A Peierls distortion of the extended Hubbard model on the frustrated diamond chain at n = 7/6

Spin-½ electrons move on an infinite one-dimensional lattice with sites A, B, C, D, E and F in each cell. Each cell's bonds, with the far end's cell offset in brackets, are of two types:
  α (sides): A–B, A–C, B–D, C–D, D–E, D–F, E–A(1), F–A(1), with t = 1, V = 2
  β (short diagonals): B–C, E–F, with t = 0.8, V = 1.6
Coordination numbers are 4 for A and D, and 3 for B, C, E and F.

  H = Σ_bonds [−t T_ij + V n_i n_j] + Σ_sites U d_i,

with T_ij = Σ_σ (c†_iσ c_jσ + h.c.), n_i = n_i↑ + n_i↓ and d_i = n_i↑ n_i↓. Here U = 3. There are n = 7/6 electrons per site, or 7 per cell, and e is the ground-state energy per site. A static distortion multiplies t by 1 + u on A–B, A–C, E–A(1) and F–A(1), and by 1 − u on B–D, C–D, D–E and D–F, at an elastic cost Ku² per site, with |u| ≤ 1. For which K does the minimum of Φ = e(u) + Ku² provably lie at u ≠ 0, and where?

Bounds on e, Φ and |u| are rounded outwards (lower ones down, upper ones up), and the limits on K down. Gaps come from the printed numbers.

Lower bounds come from Anderson's argument. In a symmetry-averaged state equivalent terms have equal means, so one cell of H − μ Σ n_i has the same mean as any cluster operator h with the same total coefficient for each type of term. That mean is at least the lowest level of h over all particle numbers. The equivalent sites are A ~ D and B ~ C ~ E ~ F. At u ≠ 0 only the symmetries that keep the distortion count, so some types split. The coefficients are optimized on the sites A0 B0 C0 D0, and then on A0 B0 C0 D0 E0 F0 A1 B1, there with T_ij and S_i·S_j allowed on further pairs (S_i the spin at i), in 17 s a point. Sites are named by position, so B1 is site B of cell 1. Upper bounds are from matrix-product states of bond dimension up to 56. The gap between the two is given relative to the energy 2.222 that the undistorted trial state gains over uncorrelated sites, filled at random so as to minimize just the on-site terms. At u = 0 these have energy 4.856.

At u = 0, with sites numbered from 1 as listed, the coefficients on four sites, at μ = 7.03, round to
  h = −8(T_12 + T_13 + T_24 + T_34)/4 − 1.6 T_23 + 6(d_1 + d_4)/2 + 12(d_2 + d_3)/2 + 16(n_1 n_2 + n_1 n_3 + n_2 n_4 + n_3 n_4)/4 + 3.2 n_2 n_3 − 14.06(n_1 + n_4)/2 − 28.12(n_2 + n_3)/2.
With 0, 1, 2, … electrons the lowest levels are about 0.00, −17.23, −30.22, −34.732, −34.738, −27.11, −19.10, −5.93, 10.44. The proved minimum gives e ≥ [−34.7376 + 7.03 × 7]/6 ≥ 2.412.

At u = 0.5, the coefficients on four sites, at μ = 7.03, round to
  h = −6(T_12 + T_13)/2 − 2(T_24 + T_34)/2 − 1.6 T_23 + 3 d_1 + 12(d_2 + d_3)/2 + 3 d_4 + 8(n_1 n_2 + n_1 n_3)/2 + 8(n_2 n_4 + n_3 n_4)/2 + 3.2 n_2 n_3 − 7.03 n_1 − 28.12(n_2 + n_3)/2 − 7.03 n_4.
The levels are about 0.00, −17.56, −30.87, −35.396, −35.397, −28.11, −19.70, −6.40, 10.44. The proved minimum gives e ≥ [−35.3972 + 7.03 × 7]/6 ≥ 2.302.

The table's other lower bounds, including all those on 8 sites, come from separate certificates that are not shown. Unless stated otherwise, what follows uses the better lower bound in each row.
u | lower bound, 4 sites | lower bound, 8 sites | upper bound | gap
0 | 2.412 | 2.619 | 2.634 | 0.68%
0.1 | 2.407 | 2.578 | – | –
0.2 | 2.394 | 2.563 | 2.624 | 2.7%
0.3 | 2.372 | 2.542 | 2.612 | 3.2%
0.4 | 2.341 | 2.517 | 2.594 | 3.5%
0.5 | 2.302 | 2.486 | 2.572 | 3.9%
0.6 | 2.255 | 2.450 | 2.545 | 4.3%
0.8 | 2.139 | 2.363 | 2.476 | 5.1%
1 | 1.997 | 2.256 | – | –

The lattice distorts if some trial state has Φ below the lower bound at u = 0:
  u = 0.2: 2.624 is too high
  u = 0.3: (2.619 − 2.612)/0.3² proves it for K < 0.077
  u = 0.4: (2.619 − 2.594)/0.4² proves it for K < 0.156
  u = 0.5: (2.619 − 2.572)/0.5² proves it for K < 0.188
  u = 0.6: (2.619 − 2.545)/0.6² proves it for K < 0.205
  u = 0.8: (2.619 − 2.476)/0.8² proves it for K < 0.223
So u ≠ 0 for every K < 0.223. The bound from four sites would prove nothing. If the trial energy at u = 0 were exact, the limit would be 0.250.

A symmetry reverses u, and e is concave in u since H is linear in it. So between grid points e lies above the chords of the lower bounds. At K = 0.18 the best trial state has Φ ≤ 2.476 + 0.18 × 0.8² ≤ 2.592.
range of u | slope of the chord | Φ is at least | verdict
0 to 0.1 | −0.41 | 2.579 | possible
0.1 to 0.2 | −0.15 | 2.570 | possible
0.2 to 0.3 | −0.21 | 2.558 | possible
0.3 to 0.4 | −0.25 | 2.545 | possible
0.4 to 0.5 | −0.31 | 2.531 | possible
0.5 to 0.6 | −0.36 | 2.514 | possible
0.6 to 0.8 | −0.435 | 2.478 | possible
0.8 to 1 | −0.535 | 2.436 | possible
Solving for the crossings, and rounding outwards, leaves 0.06 ≤ |u| ≤ 1.

At K = 0.12, u = 0.8 gives Φ ≤ 2.553, which leaves 0.29 ≤ |u| ≤ 1. At K = 0.4, u = 0 gives Φ ≤ 2.634, which leaves |u| ≤ 0.91. At K = 1, u = 0 gives Φ ≤ 2.634, which leaves |u| ≤ 0.31.